Two charged anyons with statistics parameter 2/3 in a trap, between two solvable couplings

Two anyons in a plane gain the phase exp(iπα), α = 2/3, on exchange, and their wavefunction vanishes at contact. They have H = ½(p₁² + p₂² + r₁² + r₂²) + V in oscillator units, with V = 5/r at distance r. E is the lowest level with relative angular momentum −2 + α and an unexcited centre of mass.

Bounds are rounded outwards (lower ones down, upper ones up), and λ's fraction of the way between the solvable couplings is rounded down. Relative errors come from the printed numbers.

Write the state as f(r) times the free r^(4/3) exp(−r²/4). On f, H = 10/3 + K + V, and means ⟨…⟩ have the weight r^(11/3) exp(−r²/2). Here Krᵏ = k rᵏ − k(k + 8/3) rᵏ⁻². With V = λ/r and ε = E − 10/3, f = Σcₖrᵏ needs k(k + 8/3)cₖ = λcₖ₋₁ + (k − 2 − ε)cₖ₋₂, with c₀ = 1.

To end at degree 2 the series needs ε = 2, and then c₁ = (3/11)λ, c₂ = −3/14 + (9/308)λ² and c₃ = −(75/2618)λ + (9/5236)λ³. The largest zero of c₃, λ² = 50/3, λ ≈ 4.08248, gives the nodeless ground state f ≈ 1 + 1.113r + 0.2727r².

To end at degree 3 the series needs ε = 3, and then c₁ = (3/11)λ, c₂ = −9/28 + (9/308)λ², c₃ = −(267/5236)λ + (9/5236)λ³ and c₄ = 27/2240 − (9/2992)λ² + (27/418880)λ⁴. The largest zero of c₄, λ² = 70/3 + √(3217/9), λ ≈ 6.49919, gives likewise f ≈ 1 + 1.773r + 0.9128r² + 0.1405r³.

ε(λ) is concave, being a minimum of linear functions, and λ = 5 lies at least 0.37965 of the way from 4.08248 to 6.49919, so ε ≥ 2 + 0.37965 ≥ 2.379. The two exact states, used as trial states, give the tangents 2 + 0.91752 × 0.43601 ≤ 2.4001 and 3 − 1.49919 × 0.39400 ≤ 2.4094, whose slopes are their means of 1/r. The chord can be rescaled. Give the first problem 0.63 of the relative kinetic energy and 0.584 of the trap, and the second the rest. They use 4.08248(0.63³ × 0.584)^¼ + 6.49919(0.37³ × 0.416)^¼ ≈ 4.9999 of λ, so ε ≥ (13/3)√(0.63 × 0.584) + (16/3)√(0.37 × 0.416) − 7/3 ≥ 2.3875.

At λ = 5 itself, take ε = 2.345, the best from a scan, and stop at degree 3, working with exact coefficients and rounding only for display:
f ≈ 1 + (15/11)r + 0.47927r² + 0.033074r³
(K + V − 2.345)f ≈ 2.159×10⁻⁵r² + 0.02166r³.
Both are positive, so Barta gives ε ≥ 2.345.
With 2.642 and degree 2:
f ≈ 1 + (15/11)r + 0.44745r²
(K + V − 2.642)f ≈ −0.001851r − 0.2873r².
Their signs differ everywhere, so the mean energy is lower and ε ≤ 2.642.

⟨Krᵏ⟩ = 0 and ⟨r⟩ = μ = √2 Γ(17/6)/Γ(7/3) ≈ 2.048363 give ⟨r²⟩ = 14/3, ⟨r³⟩ = (17/3)μ, ⟨r⁴⟩ = 280/9, ⟨r⁵⟩ = (391/9)μ and ⟨r⁶⟩ = 7280/27. So Barta's unrounded f has ⟨f²⟩ ≈ 48.746, mean 2.345 + 0.0469471 and variance 0.0003936. The series ends at degree 4 with one change of sign at λ ≈ 4.419, where the second level is therefore at least 4, and it rises with λ, so Temple subtracts 0.0003936/(4 − 2.3919471).

Against the estimate ε ≈ 2.39173493 from 14 powers:
method | ε | relative error
chord | ≥ 2.379 | 0.53%
rescaled chord | ≥ 2.3875 | 0.18%
series of degree 3 | ≥ 2.345 | 2.0%
Temple | ≥ 2.391702 | 0.0014%
better tangent | ≤ 2.4001 | 0.35%
series of degree 2 | ≤ 2.642 | 10%
mean of Barta's f | ≤ 2.39195 | 0.0090%
Hence 5.725035 ≤ E ≤ 5.72529.